Lowest energy at 5/2 flux quanta per cell in a rectangular lattice with plane group p2gg

A spinless charge in the infinite plane has H = (−i∇ − A)² + V, with

V = −0.2 C₁ − 0.1 C₂
C₁ = cos x cos y
C₂ = sin 2x sin y

The coordinates are the phases bᵢ·r of the cell's reciprocal basis, so ∇² = ∂x² + 1.5∂y², with energies in units of ħ²b₁²/2m. Reciprocal vectors G = (h, j) have integer entries, and |G|² = h² + 1.5j². Lengths are in units of 1/b₁. The field B = curl A is uniform, and B times the cell's area is 2π × 5/2. Bound the bottom E₀ of the spectrum.

Bounds are rounded outwards (lower ones down, upper ones up) unless marked ≈, and the factors exp(−X/2) and √(1 − exp(−X)) below are rounded up. Percentages come from the printed numbers.

The cell's area is 4π²/√1.5, so B ≈ 0.4873105, and without V the Landau levels are (2n + 1)B. Term by term V ≥ −(0.2×1 + 0.1×1) = −0.3, and subdividing the cell proves V ≥ v = −0.201. Hence E₀ ≥ B + v ≥ 0.2863. By the diamagnetic inequality, E₀ is also at least its value with no field, which plane waves put above −0.0045. To mix the two, let K = (−i∇ − A)² ≥ B and write H = 0.9K + (0.1K + V). The bracket is at least the bottom of −0.1∇² + V, which plane waves put above −0.0415. So E₀ ≥ 0.9B − 0.0415 ≥ 0.3970, better than either.

Let P project on the lowest Landau level. It turns a wave exp(iG·r) into exp(−X/2) times a unitary, with X = |G|²/2B. These are the waves of V and V²:

wave | G² | sum of coefficients' sizes ≤ | X | exp(−X/2) ≤
C₁ | 2.5 | 1 | 2.565 | 0.278
C₂ | 5.5 | 1 | 5.64 | 0.060
C₃ = cos 2x | 4 | 1 | 4.10 | 0.129
C₄ = cos 2y | 6 | 1 | 6.156 | 0.047
C₅ = sin x sin 2y | 7 | 1 | 7.18 | 0.028
C₆ = cos 2x cos 2y | 10 | 1 | 10.3 | 0.006
C₇ = sin 3x sin 2y | 15 | 1 | 15.4 | 0.001
C₈ = cos 4x | 16 | 1 | 16.4 | 0.001
C₉ = cos 4x cos 2y | 22 | 1 | 22.6 | 0.001

So ‖PVP‖ ≤ 0.2×0.278 + 0.1×0.06 = 0.0616. Each wave leaks out of the level with amplitude √(1 − exp(−X)), so the squared coupling to higher levels is at most (0.2×0.961 + 0.1×0.999)² ≤ 0.0854. It's also at most ‖PV²P‖, and
V² = 0.0125 + 0.01 C₃ + 0.0075 C₄ + 0.01 C₅ + 0.01 C₆ + 0.01 C₇ − 0.0025 C₈ + 0.0025 C₉
makes that at most 0.0125 + 0.01×0.129 + 0.0075×0.047 + 0.01×0.028 + 0.01×0.006 + 0.01×0.001 + 0.0025×0.001 + 0.0025×0.001 ≤ 0.0145. The two blocks of H are at least B − 0.0616 ≥ 0.42571 and 3B + v ≥ 1.26093. The 2×2 matrix with that diagonal and squared coupling 0.0145 gives E₀ ≥ 0.4086, the best so far. From above, the level's Gaussian state damps each wave by exp(−X). Centred at (0, 0)π, where C₁ ≈ 1.00 and C₂ ≈ 0, it gives E₀ ≤ 0.4720.

The unitaries for (1, 0) and (0, 1) commute up to exp(±2πi × 2/5), so they reduce to 5×5 clock and shift matrices, times phases exp(iθ₁) and exp(iθ₂). Now let P keep N levels. At each θ, Ritz's method gives an upper bound. Any E < (2N + 1)B + v is a lower one if no eigenvalue falls below it on subtracting [PV²P − (PVP)²]/[(2N + 1)B + v − E] (Schur). The best state's energy is stationary in θ, so a grid of half-spacing δ misses it by at most ½Σ|V(G)|(|h| + |j|)²δ² ≈ 0.850δ², an allowance that the lower bounds include.

N | (2N + 1)B + v | E₀ ≥ | E₀ ≤ | width/(B − E₀) | allowance for θ | time
1 | 1.26 | 0.4337 | 0.4460 | 28% | 0.00012 | 1.5 s
2 | 2.24 | 0.4402 | 0.4459 | 13% | 0.00012 | 1.6 s
4 | 4.18 | 0.4425 | 0.4442 | 3.8% | 1.3×10⁻⁵ | 2.9 s
8 | 8.08 | 0.442859 | 0.442948 | 0.20% | 1.3×10⁻⁵ | 6.4 s
20 | 19.78 | 0.442870 | 0.442883 | 0.029% | 1.3×10⁻⁵ | 31 s

So 0.442870 ≤ E₀ ≤ 0.442883, and the lattice lowers the energy by between 0.044427 and 0.044441. The lowest level's upper bound alone finds 93% of the proved 0.044427. At other fields:

flux quanta | B | E₀ | B − E₀
0 | 0 | [−0.0045, −0.0044] | [0.0044, 0.0045]
2 | 0.38985 | [0.3466, 0.3467] | [0.0431, 0.0433]
5/2 | 0.4873105 | [0.442870, 0.442883] | [0.044427, 0.044441]
6 | 1.16955 | [1.0841, 1.0843] | [0.0852, 0.0855]